Gap of the spin-1 XXZ ferromagnet with kinks

An infinite spin-1 chain has H = Σhᵢ, with h = 1 − SᶻSᶻ′ − (7/25)(SˣSˣ′ + SʸSʸ′) + (24/25)(Sᶻ − Sᶻ′), where the prime marks the right site. Bound Δ, the infimum of the positive spectrum above the two polarized states and the kinks from down on the left to up on the right.

All bounds are rounded outwards (lower ones down, upper ones up). The percentage width comes from the printed bounds, as does the percentage after “at least”, which is rounded down.

Count Sᶻ + 1 particles on each site. A diagonal similarity turns −H into a Markov generator. A particle hops from a site with a to a neighbour with b at rate u(a)v(b) times 49/50 to the right and 1/50 to the left, where u(1…2) = 1, 2 and v(0…1) = 2, 1. By occupations, minus the generator has these nonzero blocks on one bond:
01 10 (and 1 more with this spectrum): [[1,−1], [−49,49]]/25, eigenvalues 0, 2
02 11 20: [[4,−4,0], [−49,50,−1], [0,−196,196]]/50, characteristic polynomial x(625x² − 3125x + 2598), eigenvalues 0, 1.05, 3.95
The largest eigenvalue of any block is at most 4. The slowest blocks on two bonds are
001 010 100 (and 1 more with this spectrum): [[1,−1,0], [−49,50,−1], [0,−49,49]]/25, eigenvalues 0, 43/25, 57/25
002 011 020 101 110 200 (and 1 more with this spectrum): [[4,−4,0,0,0,0], [−49,52,−1,−2,0,0], [0,−196,200,0,−4,0], [0,−98,0,100,−2,0], [0,0,−49,−98,148,−1], [0,0,0,0,−196,196]]/50, eigenvalues 0, 1.01, 2, 2.90, 3.96, …
012 021 102 111 120 201 210: [[4,−2,−2,0,0,0,0], [−98,102,0,−4,0,0,0], [−98,0,102,−4,0,0,0], [0,−49,−49,100,−1,−1,0], [0,0,0,−196,198,0,−2], [0,0,0,−196,0,198,−2], [0,0,0,0,−98,−98,196]]/50, eigenvalues 0, 1.63, 51/25, 2.41, 3.59, …

Upper bounds. A lone particle or hole has the band w(1 − (7/25)cos k), with w = 2, so Δ ≤ 36/25. A kink's sector has exactly one zero mode, so by min–max the second level of any truncation is at least Δ. The configurations …0022…, …001122…, …0010122…, …002022…, …0012122… give [[4,−4,0,0,0], [−49,54,−2,−1,−2], [0,−98,104,0,0], [0,−196,0,204,0], [0,−98,0,0,104]]/50, whose lowest level is about 0.000404 and whose second is at most 0.996. A droplet, a few particles in the empty chain or holes in the full one, has no zero mode, so its first level counts. It is taken up to translation, at k = 0. Keeping more and more configurations, and leaving out sectors that repeat a last bound:
sector of | configurations kept | Δ ≤ | seconds, including any abandoned larger truncations
…0022… | 5, 19, 147 | 0.996, 0.96941, 0.969014 | 0.8
…00122… | 6, 22, 164 | 1.65, 1.47, 1.45 | 0.7
…00200… | 3, 5, 9, 15, 31 | 2.57, 2.53, 2.53, 2.53, 2.53 | 0.04
…002100… | 8, 19, 53, 134, 526 | 3.30, 3.29, 3.29, 3.29, 3.29 | 1

Lower bounds. Let εₘ be the least nonzero level of m consecutive terms with open ends. Terms more than 1 apart commute, so their products are ≥ 0, and ‖h‖ ≤ 4. Squaring the block and adding its translates, as Knabe did, then gives Δ ≥ (mεₘ − 4)/(m − 1). Gosset and Mozgunov's weights j(m + 1 − j) on the terms give (28/27)(ε₆ − 3/7) at m = 6. More flexibly, a semidefinite program makes Σᵢⱼhᵢhⱼ/(m − |i − j|) − γΣhᵢ/m + Y⊗1 − 1⊗Y ≥ 0 on the block, where Y acts on the excited states of m − 1 terms, within each class of strings that they connect. Over all translates Y cancels and only distant products are missing, so H² ≥ γH and Δ ≥ γ.
m | largest matrix | εₘ ≥ | particles in it | Knabe | Gosset–Mozgunov | unknowns in Y | γ | seconds
2 | 7 | 1.012 | 2 | none | none | 5 | 0.9669 | 0.03
3 | 19 | 0.9753 | 4 | none | none | 57 | 0.96817 | 0.05
4 | 51 | 0.9724 | 4 | none | 0.205 | 513 | 0.968995 | 0.3
5 | 141 | 0.9695 | 6 | 0.211 | 0.435 | – | not run | 0.04
6 | 393 | 0.9693 | 6 | 0.363 | 0.560 | – | not run | 0.4

What mattered at m = 4. Each version of that inequality is limited by a worst block state (uncertified), whose products at distance 0, 1, … add up to about the best γ, in units of its energy. With Y = 0 it has 3, 47, 47, 3% of its energy on successive terms (averaged over degenerate states), whereas Y forces equal shares.
version | % of its energy in the leading parts of h, by particles n on the bond | products by distance | γ
Y = 0 | n = 2: 87.0, n = 1: 6.5, n = 3: 6.5 | 1.177, −0.264, 0.0003, ≈0 | 0.913
no products beyond distance 1 | n = 2: 91, n = 1: 5, n = 3: 5 (100% in all before rounding) | 1.139, −0.171 | 0.96808
full | n = 2: 91.0, n = 1: 4.5, n = 3: 4.5 | 1.139, −0.170, 0.0003, ≈0 | 0.968995

So 0.968995 ≤ Δ ≤ 0.969014, a width of 0.0020% of the upper bound. The sector of …0022… therefore has a level at least 32% below the lone particle's and hole's bands.